10 repelling beads joined by 12 springs

Classical beads a to j move in three dimensions. Each of the springs ab, bc, bf, cd, ci, cj, de, df, fg, fh, gh, ij has the energy r²/2, and each of the 45 pairs of beads adds 1/r, r being their distance. Springs can cross. Enclose the lowest energy E₀.

Bounds are rounded outwards (lower ones down, upper ones up), the best c down, and energies in other dimensions up. Unless stated otherwise, gaps come from the printed bounds.

For any w > 0, 1/r ≥ m(w) − wr²/2 with m = (3/2)w^(1/3), and equality at w = 1/r³. Giving each pair a weight w leaves Σ m(w) plus a quadratic form in the positions, with the matrix Ω = L − L(w), where L is the springs' graph Laplacian and L(w) that of the weights. So Ω ⪰ 0 proves E₀ ≥ Σ m(w).

Equal weights. The degrees are 1, 3, 4, 3, 1, 4, 2, 2, 2, 2, and det(λ − L) = λ(λ − 3)²(λ² − 4λ + 2)(λ² − 5λ + 2)(λ³ − 9λ² + 20λ − 10). Its lowest nonzero root, 0.4384, must cover the eigenvalue 10w of L(w), so w = 0.04384 and E₀ ≥ 23.80.

Paths. There are 12, 14, 14, 5 pairs at graph distances D = 1, 2, 3, 4. Try w = c/D³. By Cauchy–Schwarz a pair's r² is at most D times the sum of r² along a shortest path, so it loads each spring there by c/D², shared equally among such paths. The loads, divided by c, are
bc bf cd df: 1 + 4/4 + 5/9 + (5/2)/16 = 2.7118
ab de: 1 + 2/4 + 5/9 + 1/16 = 2.1181
ci cj fg fh: 1 + 2/4 + 3/9 + 2/16 = 1.9583
gh ij: 1
Loads up to 1 keep Ω ⪰ 0, so c ≈ 0.3688. The unrounded c gives m ≈ 1.0757, 0.5378, 0.3586, 0.2689 and E₀ ≥ 26.80. Testing Ω directly allows c = 0.4764, for 29.19.

Free weights. E is convex in the Gram matrix of the beads, so its minimum in 9 dimensions is easy to find, and its unrounded distances give the best w, here rounded down.
pairs | D | r | w | m | r in 3D
ab de | 1 | 1.290 | 0.465 | 1.1621 | 1.29
bc bf cd df | 1 | 1.497 | 0.298 | 1.0019 | 1.50
ci cj fg fh | 1 | 1.259 | 0.501 | 1.1913 | 1.26
gh ij | 1 | 0.957 | 1.14 | 1.5670 | 0.96
ac af ce ef | 2 | 2.509 | 0.0632 | 0.5975 | 2.51
bd | 2 | 1.855 | 0.156 | 0.8075 | 1.85
bg bh bi bj dg dh di dj | 2 | 2.562 | 0.0594 | 0.5853 | 2.56
cf | 2 | 2.350 | 0.077 | 0.6381 | 2.35
ad be | 3 | 3.145 | 0.0321 | 0.4767 | 3.14
ag ah ai aj eg eh ei ej | 3 | 3.259 | 0.0289 | 0.4603 | 3.26
cg ch fi fj | 3 | 3.547 | 0.0224 | 0.4228 | 3.55
ae | 4 | 4.434 | 0.0114 | 0.3376 | 4.43
gi gj hi hj | 4 | 4.728 | 0.00946 | 0.3172 | 4.68–4.78
Ω has the diagonal 0.25, 1.513, 2.154, 1.513, 0.25, 2.154, 0.141, 0.141, 0.141, 0.141, and exact elimination finds only the positive pivots 0.250, 0.366, 1.26, 1.27, 0.002, 0.440, 0.0006, 0.0003, 0.0005. So E₀ ≥ 30.682. Weights of 14 digits (<0.01 s) give 30.69282, and with the best of 150 descents in 3D,
30.69282 ≤ E₀ ≤ 30.69296.

Relative to the upper bound, the gap is 22% with equal weights, 13% with paths, 4.9% with the best c and 0.00046% with free weights. The relaxed optimum spans 4 dimensions (numerically), with Σx² = 24.7, 11.6, 0.458, 0.458 along its principal axes. The trial has Σx² = 24.7, 11.6, 0.916. Of the gap, from unrounded values, under 0.1% is the quadratic form Ω, and the tangents lose over 99.9%, led by the row of gi (over 99.9%). The best energies found in 1D (38.5910) and in 2D (30.7504) obey the same bound.